A conformal image of the disc, of degree 11 and with twofold symmetry

The region is the image of |z| < 1 under f = z + z³/3 + z⁵/5 + z⁷/7 + z⁹/18 + z¹¹/44. Bound the lowest eigenvalue λ of the continuum −∇² with a hard wall.

Bounds are rounded outwards (lower ones down, upper ones up). Gaps and percentages come from the printed bounds.

Here f′ = 1 + z² + z⁴ + z⁶ + z⁸/2 + z¹⁰/4. As (1 − z²)f′ = 1 − z⁸/2 − z¹⁰/4 − z¹²/4 has a positive real part, f is close-to-convex and so one-to-one (Kaplan). Pulled back to the disc, with z = r exp(iθ), the problem is −∇²ψ = λ|f′|²ψ. The area is π(1 + 1/3 + 1/5 + 1/7 + 1/36 + 1/176) ≤ 1.70966π, so with j = 2.4048255…, Faber–Krahn gives λ ≥ j²/1.70966 ≥ 3.382. The trial state 1 − r² gives λ ≤ 1/(1/6 + 1/60 + 1/210 + 1/504 + 1/3960 + 1/27456) ≤ 5.253. The torsion function solves −∇²w₁ = |f′|² term by term:

source | term of w₁ | ∫source×w₁/π
1 | (1 − r²)/4 | 0.159444
r⁴ | (1 − r⁶)/36 | 0.028963
r⁸ | (1 − r¹⁰)/100 | 0.012129
r¹² | (1 − r¹⁴)/196 | 0.006688
r¹⁶/4 | (1 − r¹⁸)/1296 | 0.001061
r²⁰/16 | (1 − r²²)/7744 | 0.000184
2r² × cos 2θ | (r² − r⁴)/6 × cos 2θ | 0.023504
2r⁶ × cos 2θ | (r² − r⁸)/30 × cos 2θ | 0.010028
2r¹⁰ × cos 2θ | (r² − r¹²)/70 × cos 2θ | 0.005589
r¹⁴ × cos 2θ | (r² − r¹⁶)/252 × cos 2θ | 0.001786
r¹⁸/4 × cos 2θ | (r² − r²⁰)/1584 × cos 2θ | 0.000310
2r⁴ × cos 4θ | (r⁴ − r⁶)/10 × cos 4θ | 0.005864
2r⁸ × cos 4θ | (r⁴ − r¹⁰)/42 × cos 4θ | 0.003253
r¹² × cos 4θ | (r⁴ − r¹⁴)/180 × cos 4θ | 0.001036
r¹⁶/2 × cos 4θ | (r⁴ − r¹⁸)/616 × cos 4θ | 0.000359
2r⁶ × cos 6θ | (r⁶ − r⁸)/14 × cos 6θ | 0.001808
r¹⁰ × cos 6θ | (r⁶ − r¹²)/108 × cos 6θ | 0.000571
r¹⁴/2 × cos 6θ | (r⁶ − r¹⁶)/440 × cos 6θ | 0.000197
r⁸ × cos 8θ | (r⁸ − r¹⁰)/36 × cos 8θ | 0.000207
r¹²/2 × cos 8θ | (r⁸ − r¹⁴)/264 × cos 8θ | 0.000071
r¹⁰/2 × cos 10θ | (r¹⁰ − r¹²)/88 × cos 10θ | 0.000022

The last column adds up to m₁ ≤ 0.26308. The disc with the same torsional rigidity πm₁ has a lower level (Kohler-Jobin), so λ ≥ j²/√(8m₁) ≥ 3.9863. Iterate −∇²wₙ₊₁ = |f′|²wₙ exactly, with mₙ = ∫|f′|²wₙ/π and m₀ = area/π. Then wₙ has the energy m₂ₙ₋₁/m₂ₙ, an upper bound, and the variance m₂ₙ₋₂/m₂ₙ − (m₂ₙ₋₁/m₂ₙ)². From below, Payne–Rayner's (∫ψ)² ≥ (4π/λ)∫ψ² gives λ²ⁿ⁺¹ ≥ 4/m₂ₙ, and Temple can use λ₂ ≥ 6.76, twice Faber–Krahn's bound (Krahn–Szegő).

n | m₂ₙ₋₁ | m₂ₙ | variance | Payne–Rayner | Temple | upper | Temple's gap/upper | time so far
1 | 0.263073 | 0.0533111 | 7.718 | 4.2177 | 0.706 | 4.9347 | 86% | 6 ms
2 | 0.0111723 | 0.00236026 | 0.181 | 4.4240 | 4.644 | 4.734 | 1.9% | 40 ms
3 | 0.000499935 | 0.000105998 | 0.022 | 4.5063 | 4.705 | 4.7165 | 0.24% | 0.1 s

The best mixtures of the first two, three and four iterates put λ in [4.666, 4.723], [4.7114, 4.7135] and [4.713328, 4.713337]. Against the last upper bound, Faber–Krahn is 28% too low, and Kohler-Jobin 15%.